Proving Temple's hypothesis for ¹A₁, ³A₁ and ³B₂ in LiHe₂⁵⁺ (equilateral triangle, R = 1 bohr)

Two electrons move in the continuum around fixed nuclei: Li, He(1) and He(2) form an equilateral triangle of side R, where R = 1. In atomic units Ĥ = h₁ + h₂ + 1/r₁₂, with h = −∇²/2 − 3/r_Li − 2/r_He(1) − 2/r_He(2). Energies omit the nuclear repulsion, 4/1 + 2·6/1 = 16. The point group is C2v, with Li at (0, 0, 0.49), He(1) at (0, 0.50, −0.37) and He(2) at (0, −0.50, −0.37). In each of the sectors ¹A₁ (totally symmetric), ³A₁ and ³B₂ (transforming like y), the levels are E₀ ≤ E₁ ≤ …, with each multiplet counted once. How much repulsion must a bound on E₁ keep for Temple's inequality to bound E₀?

Bounds are rounded outwards (lower ones and ρ down, upper ones up). Gaps and widths come from the printed numbers, and the gaps are rounded up.

For a normalized ψ of K symmetrized correlated Gaussians, λ = ⟨Ĥ⟩ is an upper bound and r = (Ĥ − λ)ψ is the residual. If λ < ρ ≤ E₁, then (Ĥ − E₀)(Ĥ − ρ) ≥ 0, which gives Temple's E₀ ≥ λ − ‖r‖²/(ρ − λ). Even with half its kinetic energy, h is certified to stay above −13.8. So with T the electrons' kinetic energy and any s > 0, Ĥ + c ≥ (T + s)/2 for c = 27.6 + s/2. Dividing the product by Ĥ + c discounts the residual's short wavelengths, and gives the weighted bound E₀ ≥ λ − μ(ρ + c)/(ρ − λ) for a certified μ ≥ 2⟨r|(T + s)⁻¹|r⟩. Both norms are rounded up far enough to cover the rounding of λ.

The states of h below −1.23 are counted by the eigenvalues above 1 of its Birman–Schwinger kernel. Expanding that in 1950 Sturmians, with a bound on the rest, shows that eigenvalue number 30 is at most 0.957, so there are only 29: 12×a₁ + 7×b₂ + 7×b₁ + 3×a₂. Gaussian orbitals |i⟩ approximate those, and 4×a₁ + 2×b₂ + 2×b₁ + a₂ more, marked °, allow for correlation. Bounds on their residuals prove h ≥ Σ eᵢ|i⟩⟨i| − 1.23(1 − P), where P projects on all 38. These are the main ones used below, with their radius about the centre of charge, their mean inverse distance from each kind of centre (which shows where they sit) and their e:

orbital | √⟨r²⟩ | ⟨1/r_Li⟩ | ⟨1/r_He(1)⟩ | e
1a₁ | 0.659 | 2.59 | 1.29 | −8.902
2a₁ | 0.859 | 1.72 | 1.53 | −6.275
1b₂ | 0.957 | 1.02 | 1.61 | −5.446
3a₁ | 1.6 | 0.92 | 0.72 | −3.461
2b₂ | 1.5 | 0.91 | 0.86 | −2.992
4a₁ | 1.6 | 0.81 | 0.84 | −2.927
5a₁ | 2.0 | 0.72 | 0.64 | −2.571
3b₂ | 2.2 | 0.55 | 0.66 | −2.408
7a₁ | 3.0 | 0.49 | 0.43 | −1.835
4b₂ | 3.0 | 0.47 | 0.46 | −1.626
12a₁ | 3.6 | 0.41 | 0.37 | −1.448
13a₁° | 1.9 | 1.29 | 0.93 | −0.882
8b₂° | 1.8 | 1.26 | 1.28 | −0.553
16a₁° | 1.8 | 2.41 | 0.97 | −0.188

Without repulsion a configuration has its bare energy, the sum of its e. A state with an electron outside P is only known to lie above −8.902 − 1.23 = −10.132, a ceiling on every bound from these orbitals. Bazley's projection restores part of the repulsion: by Cauchy–Schwarz, 1/r₁₂ is at least the operator that is (Q r₁₂ Q)⁻¹ on a set Q of configurations and 0 elsewhere, so that replacement lowers every level. A bound is set either by an eigenvalue of the matrix inside Q or by something left outside. Q starts from the lowest two configurations. Each later step adds the lowest one outside if that holds the bound down, and otherwise the one that gains most at that step. The first few give a certificate: with their bare energies D on a diagonal and a rounded matrix M ≥ Q r₁₂ Q, completing squares in D + M⁻¹ − x leaves as many negative ones as there are eigenvalues below x. That is done with the exact M⁻¹ and shown rounded, without terms under 0.0005, and rounding M and x can leave it a little below the table's row for the same configurations. The conclusions use each table's last row, and not these short certificates. Each table also shows how far below λ the two bounds on E₀ fall with that ρ, rounded up.

¹A₁ has 16·17/2 (a₁⊗a₁) + 9·10/2 (b₂⊗b₂) + 9·10/2 (b₁⊗b₁) + 4·5/2 (a₂⊗a₂) = 236 configurations. With K = 256 (86 s), λ = −16.2427110, ‖r‖² = 0.332, s = 5, c = 30.1 and μ = 4.35×10⁻⁶.

added to Q | its bare energy | ρ set by | ρ | ρ − λ | Temple gap | weighted gap
nothing |  | 1a₁ 2a₁ | −15.177 | 1.0657110 | 0.312 | 0.0000610
(1a₁)² | −8.902 − 8.902 = −17.804 | 1a₁ 2a₁ | −15.177 | 1.0657110 | 0.312 | 0.0000610
1a₁ 2a₁ | −8.902 − 6.275 = −15.177 | Q's matrix | −13.953 | 2.2897110 | 0.145 | 0.0000307
1a₁ 4a₁ | −8.902 − 2.927 = −11.829 | Q's matrix | −13.933 | 2.3097110 | 0.144 | 0.0000305
1a₁ 16a₁° | −8.902 − 0.188 = −9.090 | Q's matrix | −13.913 | 2.3297110 | 0.143 | 0.0000303
1a₁ 5a₁ | −8.902 − 2.571 = −11.473 | Q's matrix | −13.896 | 2.3467110 | 0.142 | 0.0000301
1a₁ 12a₁ | −8.902 − 1.448 = −10.350 | Q's matrix | −13.882 | 2.3607110 | 0.141 | 0.0000299
all 236 |  | Q's matrix | −13.745 | 2.4977110 | 0.133 | 0.0000285

Dropping the repulsion already gives ρ > λ. For the first three, with x = −13.937:

rows of M | rows of M⁻¹, to four decimals | diagonal of D + M⁻¹ − x
0.793  −0.145  0.003 | 1.3019  0.2240  0.0203 | −2.5651
−0.145  0.858  −0.169 | 0.2240  1.2277  0.1237 | −0.0123
0.003  −0.169  1.672 | 0.0203  0.1237  0.6106 | 2.7186

The quadratic form is about 2.719(v₃ + 0.007v₁ + 0.045v₂)² − 2.565(v₁ − 0.087v₂)² + 0.0015v₂². Outside Q nothing is below (2a₁)² at −12.550, so E₁ ≥ −13.937, against the table's −13.933.

³A₁ has 16·15/2 (a₁⊗a₁) + 9·8/2 (b₂⊗b₂) + 9·8/2 (b₁⊗b₁) + 4·3/2 (a₂⊗a₂) = 198 configurations. With K = 256 (84 s), λ = −14.2247764, ‖r‖² = 0.309, s = 5, c = 30.1 and μ = 6.08×10⁻⁶.

added to Q | its bare energy | ρ set by | ρ | ρ − λ | Temple gap | weighted gap
nothing |  | 1a₁ 3a₁ | −12.363 | 1.8617764 | 0.166 | 0.0000580
1a₁ 2a₁ | −8.902 − 6.275 = −15.177 | 1a₁ 3a₁ | −12.363 | 1.8617764 | 0.166 | 0.0000580
1a₁ 3a₁ | −8.902 − 3.461 = −12.363 | 1a₁ 4a₁ | −11.829 | 2.3957764 | 0.129 | 0.0000464
1a₁ 4a₁ | −8.902 − 2.927 = −11.829 | Q's matrix | −11.732 | 2.4927764 | 0.124 | 0.0000449
1a₁ 7a₁ | −8.902 − 1.835 = −10.737 | Q's matrix | −11.715 | 2.5097764 | 0.124 | 0.0000446
1a₁ 13a₁° | −8.902 − 0.882 = −9.784 | Q's matrix | −11.696 | 2.5287764 | 0.123 | 0.0000443
2a₁ 5a₁ | −6.275 − 2.571 = −8.846 | Q's matrix | −11.692 | 2.5327764 | 0.123 | 0.0000442
all 198 |  | Q's matrix | −11.668 | 2.5567764 | 0.121 | 0.0000439

Dropping the repulsion already gives ρ > λ. For the first three, with x = −11.733:

rows of M | rows of M⁻¹, to four decimals | diagonal of D + M⁻¹ − x
1.177  −0.050  −0.134 | 0.8584  0.0250  0.0674 | −2.5856
−0.050  1.588  0.047 | 0.0250  0.6310  −0.0156 | 0.0010
−0.134  0.047  1.689 | 0.0674  −0.0156  0.5978 | 0.5018

The quadratic form is about −2.586(v₁ − 0.010v₂ − 0.026v₃)² + 0.504(v₃ − 0.030v₂)² + 0.0008v₂². Outside Q nothing is below 1a₁ 5a₁ at −11.473, so E₁ ≥ −11.733, against the table's −11.732.

³B₂ has 16·9 (a₁⊗b₂) + 9·4 (b₁⊗a₂) = 180 configurations. With K = 256 (80 s), λ = −13.4231144, ‖r‖² = 0.291, s = 5, c = 30.1 and μ = 1.01×10⁻⁵.

added to Q | its bare energy | ρ set by | ρ | ρ − λ | Temple gap | weighted gap
nothing |  | 1a₁ 2b₂ | −11.894 | 1.5291144 | 0.191 | 0.0001203
1a₁ 1b₂ | −8.902 − 5.446 = −14.348 | 1a₁ 2b₂ | −11.894 | 1.5291144 | 0.191 | 0.0001203
1a₁ 2b₂ | −8.902 − 2.992 = −11.894 | 2a₁ 1b₂ | −11.721 | 1.7021144 | 0.171 | 0.0001091
2a₁ 1b₂ | −6.275 − 5.446 = −11.721 | 1a₁ 3b₂ | −11.310 | 2.1131144 | 0.138 | 0.0000899
1a₁ 3b₂ | −8.902 − 2.408 = −11.310 | Q's matrix | −11.217 | 2.2061144 | 0.132 | 0.0000865
1a₁ 4b₂ | −8.902 − 1.626 = −10.528 | Q's matrix | −11.201 | 2.2221144 | 0.131 | 0.0000860
1a₁ 8b₂° | −8.902 − 0.553 = −9.455 | Q's matrix | −11.184 | 2.2391144 | 0.130 | 0.0000854
all 180 |  | Q's matrix | −11.162 | 2.2611144 | 0.129 | 0.0000846

Dropping the repulsion already gives ρ > λ. For the first three, with x = −11.217:

rows of M | rows of M⁻¹, to four decimals | diagonal of D + M⁻¹ − x
1.215  −0.010  −0.022 | 0.8234  0.0060  0.0145 | −2.3076
−0.010  1.473  −0.046 | 0.0060  0.6797  0.0247 | 0.0027
−0.022  −0.046  1.271 | 0.0145  0.0247  0.7879 | 0.2839

The quadratic form is about −2.308(v₁ − 0.003v₂ − 0.006v₃)² + 0.284(v₃ + 0.087v₂)² + 0.0006v₂². Outside Q nothing is below 1a₁ 3b₂ at −11.310, so E₁ ≥ −11.31.

Below, E₀ is enclosed by λ and the smallest gap. Separate Ritz calculations bound E₁ from above. The width of E₀'s enclosure is given relative to the ionization energy (the ion's ground energy, from a separate trial function, less this level's upper bound: −8.899 + 16.242 = 7.343 for ¹A₁, −8.899 + 14.224 = 5.325 for ³A₁, −8.899 + 13.423 = 4.524 for ³B₂).

sector | leading configurations of E₀ → E₁ (uncertified) | E₀ | width | E₁ | E₁ − E₀
¹A₁ | (1a₁)² (97%) → 1a₁ 2a₁ (96%) | [−16.2427395, −16.2427110] | 0.00039% | [−13.745, −13.626] | [2.497, 2.617]
³A₁ | 1a₁ 2a₁ (over 99%) → 1a₁ 3a₁ (98%) | [−14.2248203, −14.2247764] | 0.00082% | [−11.668, −11.653] | [2.556, 2.572]
³B₂ | 1a₁ 1b₂ (over 99%) → 1a₁ 2b₂ (96%) | [−13.4231990, −13.4231144] | 0.0019% | [−11.162, −11.126] | [2.261, 2.298]

The second Ritz value of ψ's Gaussians, −11.643 in ³A₁ and −11.094 in ³B₂, is above E₁ and would be a false ρ. The lowest triplet is ³A₁, as the same methods give ³B₂ ≥ −13.4231990, ³B₁ ≥ −12.292 and ³A₂ ≥ −10.825.